Bounds along a uniform stretch of Li₂H₂⁶⁺ (60° rhombus)

Two electrons move in the continuum around fixed nuclei: Li(1), H(1), Li(2) and H(2) go round a rhombus of side R, whose angle at Li(1) is 60°. In atomic units Ĥ = h₁ + h₂ + 1/r₁₂ + 18.1961…/R, with h = −∇²/2 − 3/r_Li(1) − 1/r_H(1) − 3/r_Li(2) − 1/r_H(2), and the last term of Ĥ is the Coulomb energy among the centres. The point group is D2h, with Li(1) at (0.87, 0, 0)R, H(1) at (0, 0.50, 0)R, Li(2) at (−0.87, 0, 0)R and H(2) at (0, −0.50, 0)R. Enclose the lowest singlet and triplet at R = 0.8, 1.25 and 2, and the two-electron levels between those sizes.

Bounds are rounded outwards (lower ones down, upper ones up), with a²L rounded down and the tangents' coefficients up. Gaps come from the printed numbers.

Certified lower bounds on the lowest few levels of h are:

R | 1ag | 1b₃u | 2ag | 1b₂u | 1b₁u
0.8 | −9.995 | −8.634 | −5.043 | −5.520 | −5.068
1.25 | −7.720 | −7.451 | −5.082 | −4.522 | −4.073
2 | −6.394 | −6.384 | −4.109 | −3.495 | −3.107

The electrons' repulsion is positive, so filling those levels gives a lower bound, called bare. Bazley's bound restores part of the repulsion, by the Cauchy–Schwarz inequality 1/r₁₂ ≥ (Q r₁₂ Q)⁻¹ on a set Q of orbital pairs. Correlated Gaussians give the upper bound. If that lies below Bazley's bound ρ on the next level of the same symmetry (or a later one, if several are treated together), their residual, weighted by the inverse kinetic energy, gives a third lower bound (Temple and Lehmann). The lowest singlet has no node and so is totally symmetric, while for other spins the lower bounds are taken over every symmetry and Gaussians are tried in the likeliest. The leading configurations' weights are uncertified. These first tables omit the Coulomb energy among the centres, and give in brackets the gap to the upper bound as a share of the trial function's mean electron repulsion W.

R | lowest singlet found | W | bare | Bazley | ρ | best enclosure
0.8 | ¹Ag (1ag)² 96%, (1b₃u)² 3% | 1.192 | −19.990 | −18.739 (7.0%) | −13.875 (above two levels) | [−18.656135, −18.656107] (0.0023%)
1.25 | ¹Ag (1ag)² 72%, (1b₃u)² 27% | 0.568 | −15.440 | −14.723 (2.2%) | −11.798 (above two levels) | [−14.710820, −14.710788] (0.0056%)
2 | ¹Ag (1ag)² 50%, (1b₃u)² 49% | 0.295 | −12.788 | −12.483 (5.7%) | −11.235 | [−12.4663412, −12.4663286] (0.0043%)

R | lowest triplet found | W | bare | Bazley | ρ | best enclosure
0.8 | ³B₃u 1ag 1b₃u over 99% | 0.828 | −18.629 | −17.803 (4.3%) | −12.865 | [−17.7672333, −17.7672065] (0.0032%)
1.25 | ³B₃u 1ag 1b₃u over 99% | 0.510 | −15.171 | −14.656 (1.4%) | −11.801 | [−14.6489619, −14.6489374] (0.0048%)
2 | ³B₃u 1ag 1b₃u over 99% | 0.295 | −12.778 | −12.483 (5.7%) | −9.973 | [−12.46623960, −12.46623265] (0.0024%)

R | triplet − singlet with Bazley's bounds | with the best
0.8 | [0.853107, 0.9717935] | [0.8888737, 0.8889285]
1.25 | [0.054788, 0.0740626] | [0.0618261, 0.0618826]
2 | [−0.0166714, 0.01676735] | [0.00008900, 0.00010855]

Scaling lengths by R turns R²Ĥ into a kinetic energy plus R times a fixed potential, so for the total energy R²E is concave. At each size a, adding the centres' unrounded energy gives totals L ≤ E ≤ U. Chords of a²L bound R²E from below, and the trial function, of kinetic energy T, gives the tangent a²T + a(U − T)R from above. U is raised by 0.0001, which covers the rounding of T for R ≥ a/2.

a | singlet [L, U] | T | a²L | tangent | halfway to the next size
0.8 | [4.0890, 4.0892] | 7.6154 | 2.6169 | 4.8739 − 2.8209R | E(1.025) ∈ [1.13, 1.89]
1.25 | [−0.1539, −0.1537] | 8.2307 | −0.2405 | 12.8605 − 10.4805R | E(1.625) ∈ [−2.60, −1.61]
2 | [−3.3683, −3.3681] | 8.9228 | −13.4732 | 35.6912 − 24.5818R | —

a | triplet [L, U] | T | a²L | tangent | halfway to the next size
0.8 | [4.9779, 4.9781] | 9.9361 | 3.1858 | 6.3592 − 3.9664R | E(1.025) ∈ [1.44, 2.19]
1.25 | [−0.0921, −0.0919] | 8.7473 | −0.1440 | 13.6677 − 11.0490R | E(1.625) ∈ [−2.58, −1.62]
2 | [−3.3682, −3.3680] | 8.9244 | −13.4728 | 35.6976 − 24.5848R | —